A rational local energy for a quadratic-plus-quartic potential in two dimensions

(a) A particle in two dimensions has H = −∇² + V with V = 2r⁴ − r² (ħ²/2m = 1). E₀ is its lowest energy with angular momentum ℓ = 2. Bound E₀ by Barta's inequality, with a polynomial factor in the positive function, and by a trial state.
(b) As in (a), with ℓ = 3.

Bounds are rounded outwards (lower ones down, upper ones up). Gaps and percentages come from the rounded numbers as printed.

(a) Writing ψ = r²e^(2iθ)f(r) makes f a radial function in 6 dimensions, with ∇²f = f″ + 5f′/r and weight r⁵.

If f > 0 and U = Hf/f, the energy of any gf is ∫f²(g′² + Ug²) with the same weight, so E₀ ≥ inf U.

Take f = φ = e^(−r²). Then
  f′/φ = −2r
  ∇²f/φ = 4r² − 12
  U = 2r⁴ − 5r² + 12
  U − 71/8 = 2r⁴ − 5r² + 25/8 = 2(r² − 5/4)² ≥ 0
so E₀ ≥ 71/8 = 8.875.

Take f = (1 + 3r²/5)φ with φ = e^(−7r²/5). Then
  f′/φ = −42r³/25 − 8r/5
  ∇²f/φ = 588r⁴/125 − 224r²/25 − 48/5
  U = (6r⁶/5 − 413r⁴/125 + 199r²/25 + 48/5)/(1 + 3r²/5)
  (3r² + 5)(U − 143/15) = 6r⁶ − 413r⁴/25 + 56r²/5 + 1/3 = 6r²(r² − 7/5)² + (7/25)(r² − 1)² + 4/75 ≥ 0
so E₀ ≥ 143/15 > 9.533.

Take f = (1 + 13r²/15 + 13r⁴/30)φ with φ = e^(−9r²/5). Then
  f′/φ = −39r⁵/25 − 104r³/75 − 28r/15
  ∇²f/φ = 702r⁶/125 − 1326r⁴/125 − 328r²/75 − 56/5
  U = (13r⁸/15 − 1079r⁶/250 + 4403r⁴/375 + 253r²/75 + 56/5)/(1 + 13r²/15 + 13r⁴/30)
  (13r⁴ + 26r² + 30)(U − 989/100) = 26r⁸ − 3237r⁶/25 + 22367r⁴/100 − 7797r²/50 + 393/10 = 26(r⁴ − 249r²/100 + 6/5)² + (337/5000)(r² − 5)² + 11r²/100 + 7/40 ≥ 0
so E₀ ≥ 989/100 = 9.89.

Upper bound. The mean energy of any trial state is at least E₀. The state f = e^(−ar²/2) has ⟨rⁿ⁺²⟩/⟨rⁿ⟩ = (n + 6)/(2a), and kinetic energy 3a. So ⟨H⟩ = 3a + 24/a² − 3/a, which has a minimum near a = 2.39, and a = 5/2 gives E₀ ≤ 15/2 + 96/25 − 6/5 = 507/50 = 10.14.

A more flexible state does better. Take f = (1 + 6r²/5)φ with φ = e^(−8r²/5), so that f′/φ = −96r³/25 − 4r/5. Averaging over the normalized φ², ⟨rⁿ⁺²⟩/⟨rⁿ⟩ = 5(n + 6)/32, so ⟨r²⟩ = 15/16, ⟨r⁴⟩ = 75/64, ⟨r⁶⟩ = 1875/1024 and ⟨r⁸⟩ = 28125/8192. Then
  norm = ⟨36r⁴/25 + 12r²/5 + 1⟩ = 27/16 + 9/4 + 1 = 79/16
  kinetic = ⟨9216r⁶/625 + 768r⁴/125 + 16r²/25⟩ = 27 + 36/5 + 3/5 = 174/5
  potential = ⟨72r⁸/25 + 84r⁶/25 − 2r⁴/5 − r²⟩ = 10125/1024 + 1575/256 − 15/32 − 15/16 = 14985/1024
and E₀ ≤ (174/5 + 14985/1024)/(79/16) < 10.012.

So 9.890 ≤ E₀ ≤ 10.012, a gap of 1.2% of the height above the bottom of the well (10.1). Numerically (uncertified) E₀ ≈ 10.0012. On the same scale the lower bounds 8.875, 9.533 and 9.890 miss it by 11%, 4.6% and 1.1%, and the upper bounds 10.140 and 10.012 by 1.4% and 0.11%.

(b) Writing ψ = r³e^(3iθ)f(r) makes f a radial function in 8 dimensions, with ∇²f = f″ + 7f′/r and weight r⁷.

Take f = φ = e^(−5r²/4). Then
  f′/φ = −5r/2
  ∇²f/φ = 25r²/4 − 20
  U = 2r⁴ − 29r²/4 + 20
  U − 67/5 = 2r⁴ − 29r²/4 + 33/5 = 2(r² − 29/16)² + 19/640 ≥ 0
so E₀ ≥ 67/5 = 13.4.

Take f = (1 + 3r²/5)φ with φ = e^(−3r²/2). Then
  f′/φ = −9r³/5 − 9r/5
  ∇²f/φ = 27r⁴/5 − 63r²/5 − 72/5
  U = (6r⁶/5 − 4r⁴ + 58r²/5 + 72/5)/(1 + 3r²/5)
  (3r² + 5)(U − 352/25) = 6r⁶ − 20r⁴ + 394r²/25 + 8/5 = 6r²(r² − 17/10)² + (2/5)(r² − 2)² + r²/50 ≥ 0
so E₀ ≥ 352/25 = 14.08.

Take f = (1 + 7r²/10 + r⁴/2)φ with φ = e^(−19r²/10). Then
  f′/φ = −19r⁵/10 − 33r³/50 − 12r/5
  ∇²f/φ = 361r⁶/50 − 5073r⁴/250 + 63r²/25 − 96/5
  U = (r⁸ − 158r⁶/25 + 2699r⁴/125 − 88r²/25 + 96/5)/(1 + 7r²/10 + r⁴/2)
  (5r⁴ + 7r² + 10)(U − 392/27) = 10r⁸ − 316r⁶/5 + 96746r⁴/675 − 18472r²/135 + 1264/27 = (r² − 1)²[10(r² − 54/25)² + 536/3375] + 76r⁴/675 ≥ 0
so E₀ ≥ 392/27 > 14.518.

Upper bound. The state f = e^(−ar²/2) has ⟨rⁿ⁺²⟩/⟨rⁿ⟩ = (n + 8)/(2a), and kinetic energy 4a. So ⟨H⟩ = 4a + 40/a² − 4/a, which has a minimum near a = 2.59, and a = 5/2 gives E₀ ≤ 10 + 32/5 − 8/5 = 74/5 = 14.8.

A more flexible state does better. Take f = (1 + 4r²/3)φ with φ = e^(−5r²/3), so that f′/φ = −40r³/9 − 2r/3. Averaging over the normalized φ², ⟨rⁿ⁺²⟩/⟨rⁿ⟩ = 3(n + 8)/20, so ⟨r²⟩ = 6/5, ⟨r⁴⟩ = 9/5, ⟨r⁶⟩ = 81/25 and ⟨r⁸⟩ = 1701/250. Then
  norm = ⟨16r⁴/9 + 8r²/3 + 1⟩ = 16/5 + 16/5 + 1 = 37/5
  kinetic = ⟨1600r⁶/81 + 160r⁴/27 + 4r²/9⟩ = 64 + 32/3 + 8/15 = 376/5
  potential = ⟨32r⁸/9 + 32r⁶/9 − 2r⁴/3 − r²⟩ = 3024/125 + 288/25 − 6/5 − 6/5 = 4164/125
and E₀ ≤ (376/5 + 4164/125)/(37/5) = 13564/925 < 14.664.

So 14.518 ≤ E₀ ≤ 14.664, a gap of 0.99% of the height above the bottom of the well (14.8). Numerically (uncertified) E₀ ≈ 14.6493. On the same scale the lower bounds 13.400, 14.080 and 14.518 miss it by 8.4%, 3.8% and 0.89%, and the upper bounds 14.800 and 14.664 by 1.0% and 0.099%.